Freezing one spin at a time: a lower bound for a C₁₂H₁₀ dianion with two squares in the Hubbard model

The neutral parent is C₁₂H₁₀, with the SMILES [CH2]C(=C)C1=C2C(=C1[CH2])C(=C)C2=C. Its 12 carbons, numbered in that order, have one π orbital each, and the 13 bonds are 1–2–3, 4–5–6–7–8, 9–10, 11–12, 2–4, 4–7, 5–11, 6–9 and 9–11. The Hamiltonian is H = −t Σ hᵢⱼ + U Σ nᵢ↑nᵢ↓, where hᵢⱼ = Σσ (c†ᵢσ cⱼσ + h.c.) hops along a bond. Here t = 1 and U = 1, so energies are in units of t.

We bound E₀, the lowest energy of this finite lattice model with 14 π electrons, from below using only 12×12 matrices.

Bounds are rounded outwards (lower ones down, upper ones up), unless marked “about”. Gaps and percentages come from the printed numbers.

The Hückel levels are ±2.639, ±1.807, ±1.336, ±0.869, ±0.478 and 0 (twice), so 14 free electrons close a shell below a gap of 0.478. Minimizing the one-body part and the interaction separately gives about −12.26. From above, the best determinant found gives −10.0524 and a Lanczos vector of spin 0 over 627,264 determinants gives E₀ ≤ −10.2641, a correlation energy of 0.2117.

Every multiplet has a state with seven electrons of each spin. Write H = H↑ + H↓, where H↑ has the up spins' one-body terms and half of the interaction. The down electrons don't move in H↑ (a Falicov–Kimball model), so its minimum is found by freezing them on seven atoms, raising those by 0.5, and filling the lowest seven levels. H↓ has the same minimum. There are 792 patterns, in 582 symmetry classes, and all were bounded in interval arithmetic in 0.05 s. These are the lowest eight and the highest two. A bond is cut if just one of its ends holds a frozen electron.

frozen on | equivalent patterns | bonds cut | moving electrons there | energy ≥
{2, 5, 7, 8, 9, 11, 12} | 1 | 9 | 3.22 | −5.4493
{2, 4, 5, 7, 9, 11, 12} | 1 | 7 | 3.21 | −5.4198
{2, 5, 6, 7, 9, 11, 12} | 1 | 7 | 3.22 | −5.4194
{2, 5, 7, 9, 10, 11, 12} | 1 | 9 | 3.23 | −5.4178
{2, 5, 6, 7, 8, 9, 11} | 1 | 7 | 3.23 | −5.4137
{2, 4, 5, 7, 8, 9, 12} | 1 | 9 | 3.29 | −5.3997
{2, 5, 6, 7, 8, 9, 12} | 1 | 9 | 3.30 | −5.3973
{2, 4, 5, 7, 8, 9, 11} | 1 | 7 | 3.30 | −5.3948
{1, 3, 4, 5, 6, 9, 10} | 1 | 7 | 4.34 | −4.9199
{1, 2, 3, 4, 6, 9, 10} | 1 | 5 | 4.39 | −4.9061

With {2, 5, 7, 8, 9, 11, 12} frozen, the filled levels are −2.338, −1.520, −0.981, −0.573, −0.037 and 0 (twice), and the next is 0.918. Before rounding, the filled levels add up to the table's first energy, so E₀ ≥ 2×(−5.4493) = −10.8986. That closes 68% of the distance from −12.26 to the upper bound and leaves 300% of the correlation energy.

Nothing yet makes the frozen and the moving electrons share one density, as the two spins do at Sᶻ = 0 in any multiplet. Adding Σ wᵢ(nᵢ↑ − nᵢ↓) to H↑ and subtracting it from H↓ leaves H unchanged, and keeps the halves mirror images. A moving electron now pays wᵢ and a frozen one −wᵢ. The table gives mean densities per spin and atom for the pattern above, each rounded on its own, and tuned values of w, with w₁ = 0.

equivalent atoms | frozen | moving | trial state | w
1, 3 | 0 | 0.83 | 0.76 | 0
2 | 1 | 0.42 | 0.54 | −0.13
4 | 0 | 0.70 | 0.63 | −0.08
5 | 1 | 0.42 | 0.52 | −0.12
6 | 0 | 0.70 | 0.63 | −0.07
7 | 1 | 0.49 | 0.50 | −0.13
8 | 1 | 0.52 | 0.50 | −0.11
9 | 1 | 0.41 | 0.53 | −0.14
10 | 0 | 0.73 | 0.62 | −0.07
11 | 1 | 0.51 | 0.50 | −0.13
12 | 1 | 0.45 | 0.51 | −0.11

lowest patterns now | bonds cut | filled levels' sum ≥ | Σw over the pattern | energy ≥
{1, 2, 5, 7, 10, 11, 12} | 9 | −5.8646 | −0.69 | −5.1746
{1, 2, 5, 6, 7, 10, 12} | 9 | −5.8044 | −0.63 | −5.1744
{1, 2, 5, 6, 8, 10, 11} | 9 | −5.8042 | −0.63 | −5.1742
{1, 2, 5, 7, 8, 10, 12} | 9 | −5.8430 | −0.67 | −5.1730
{1, 2, 6, 7, 8, 10, 11} | 9 | −5.8126 | −0.64 | −5.1726
{1, 2, 3, 5, 7, 10, 12} | 9 | −5.7321 | −0.56 | −5.1721

So E₀ ≥ 2×(−5.1746) = −10.3492, and the gap shrinks by 87%, to 40% of the correlation energy. For other U and electron numbers N the same steps give:

U | N | a lowest pattern at w = 0 | bonds cut | E₀ ≥ | with tuned w | E₀ ≤ (determinant)
−4 | 14 | {1, 3, 4, 6, 8, 10, 11} | 13 | −35.980 | −35.490 | −33.745
0.5 | 14 | {2, 5, 7, 8, 9, 11, 12} | 9 | −12.544 | −12.234 | −12.151
2 | 14 | {2, 5, 7, 8, 9, 11, 12} | 9 | −7.802 | −7.050 | −6.069
4 | 14 | {2, 4, 5, 7, 9, 11, 12} | 7 | −2.421 | −1.470 | 0.582
8 | 14 | {2, 4, 5, 6, 7, 9, 11} | 5 | 6.914 | 7.999 | 10.817
16 | 14 | {2, 4, 5, 6, 7, 9, 11} | 5 | 23.668 | 24.742 | 27.479
1 | 12 | {2, 4, 6, 8, 10, 11} | 12 | −11.982 | −11.982 | −11.513
1 | 16 | {2, 4, 5, 6, 7, 9, 10, 11} | 4 | −8.601 | −8.073 | −7.851